Sharing out the kinetic energy in H₁₁¹⁰⁺ as a centred pentagonal prism

Nucleus 1 (charge 1) is at (0,0,0); nuclei 2–6 (charge 1) are at height z = 1.2, 1.275 from the z axis, at azimuths 0°, 72°, …, 288°; nuclei 7–11 (charge 1) are at height z = −1.2, 1.275 from the z axis, at azimuths 0°, 72°, …, 288°. They are held fixed. An electron in ℝ³, at distances r₁, …, r₁₁ from them, has H = −½Δ − 1/r₁ − … − 1/r₁₁ in atomic units. How well do fragments of fewer than 11 nuclei bound its ground energy E from below?

Bounds are rounded outwards (lower ones down, upper ones up). Gaps, and the percentages of them closed, come from the printed bounds.

The point group D₅h makes the sites within {2–11} equivalent. The distances are
site | to 1 | to 2–11
1 | – | 1.75 (×10)
2 | 1.75 | 1.50 (×2), 2.4, 2.43 (×2), 2.83 (×2), 3.41 (×2)

If H is an average of Hamiltonians with charges on fewer sites, E is at least the average of their ground energies, since H's ground state is a trial state for each of these fragments. If each fragment's weight is shared among its images under D₅h, it's enough to match the total charges 1 on {1} and 10 on {2–11}. Single atoms do best with charge 11 each and the weights 1/11 and 10/11, which gives E ≥ −60.5. For more sites, a search with linear programs picks weights, and charges in steps of 0.5. Beyond pairs it skips some sets of sites, favouring the most spread out. Pairs are certified in spheroidal coordinates, larger fragments by Birman–Schwinger.

With nearest-neighbour pairs:
−½Δ − 5.5/r₁ − 5.5/r₂ (sites 1.75 apart) ≥ −18.29, weight 2/11
−½Δ − 5.5/r₂ − 5.5/r₃ (sites 1.50 apart) ≥ −18.86, weight 9/11
The charges add up: (2/11)(5.5) = 1 on {1}; (2/11)(5.5) + (9/11)(11) = 10 on {2–11}. So E ≥ −(2/11)(18.29) − (9/11)(18.86) ≥ −18.76.

With all pairs:
−½Δ − 5.5/r₁ − 5.5/r₂ (sites 1.75 apart) ≥ −18.29, weight 2/11
−½Δ − 5.5/r₂ − 5.5/r₉ (sites 3.41 apart) ≥ −16.74, weight 9/11
The charges add up: (2/11)(5.5) = 1 on {1}; (2/11)(5.5) + (9/11)(11) = 10 on {2–11}. So E ≥ −(2/11)(18.29) − (9/11)(16.74) ≥ −17.03.

With triples:
−½Δ − 4/r₁ − 4/r₂ − 4/r₉ (sites 1.75, 1.75, 3.41 apart) ≥ −12.66, weight 1/4
−½Δ − 3.5/r₂ − 3.5/r₄ − 3.5/r₁₀ (sites 2.43, 3.41, 2.83 apart) ≥ −9.00, weight 2/3
−½Δ − 4/r₂ − 4/r₄ − 4/r₁₀ ≥ −11.38, weight 1/12
The charges add up: (1/4)(4) = 1 on {1}; (1/4)(8) + (2/3)(10.5) + (1/12)(12) = 10 on {2–11}. So E ≥ −(1/4)(12.66) − (2/3)(9.00) − (1/12)(11.38) ≥ −10.12.

With quadruples:
−½Δ − 2.5/r₁ − 3/r₂ − 3/r₄ − 3/r₁₀ (sites 1.75, 1.75, 1.75, 2.43, 3.41, 2.83 apart) ≥ −8.67, weight 2/5
−½Δ − 2.5/r₂ − 2.5/r₄ − 2.5/r₈ − 2.5/r₁₀ (sites 2.43, 2.83, 3.41, 2.83, 2.83, 2.43 apart) ≥ −6.13, weight 2/5
−½Δ − 3/r₂ − 3/r₄ − 3/r₈ − 3/r₁₀ ≥ −8.10, weight 1/5
The charges add up: (2/5)(2.5) = 1 on {1}; (2/5)(9) + (2/5)(10) + (1/5)(12) = 10 on {2–11}. So E ≥ −(2/5)(8.67) − (2/5)(6.13) − (1/5)(8.10) ≥ −7.54.

All 11 nuclei together, with 17 Sturmian shells each, give −6.1089 ≤ E ≤ −6.1068 in 4.0 s. Gaps are measured from −6.1068.
fragments | site sets tried | lower | gap/(−E) | previous gap closed | added time
atoms | 2 | −60.5 | 891% | – | –
nearest-neighbour pairs | 2 | −18.76 | 207% | 77% | 0.2 s
all pairs | 6 | −17.03 | 179% | 14% | 0.3 s
triples | 7 | −10.12 | 66% | 63% | 22 s
quadruples | 7 | −7.54 | 23% | 64% | 24 s

By weight, the chosen pairs are 3.11 apart, against 2.39 over all 55 pairs. Searching again without one pair and its equivalents takes −17.03 to −19.47 for {1,2} and −17.30 for {2,9}. The pair bound lets each fragment choose its own state, with these uncertified moments:
state | ⟨−½Δ⟩ | ⟨1/r⟩ at 1 | ⟨1/r⟩ at 2–11
{1,2}, charges 5.5, 5.5 | 15.0 | 3.03 | 3.03
{2,9}, charges 5.5, 5.5 | 15.1 | – | 2.90
all 11 | 0.88 | 1.25 | 0.574
On average they pay 15.1 of kinetic energy for 32.1 of attraction, where the real state pays 0.88 for 7.0.

The nuclei repel by at least 25.05, so the −18.76 from nearest-neighbour pairs, unlike the atoms' bound, puts this geometry above −0.5, the energy of hydrogen and 10 distant bare nuclei.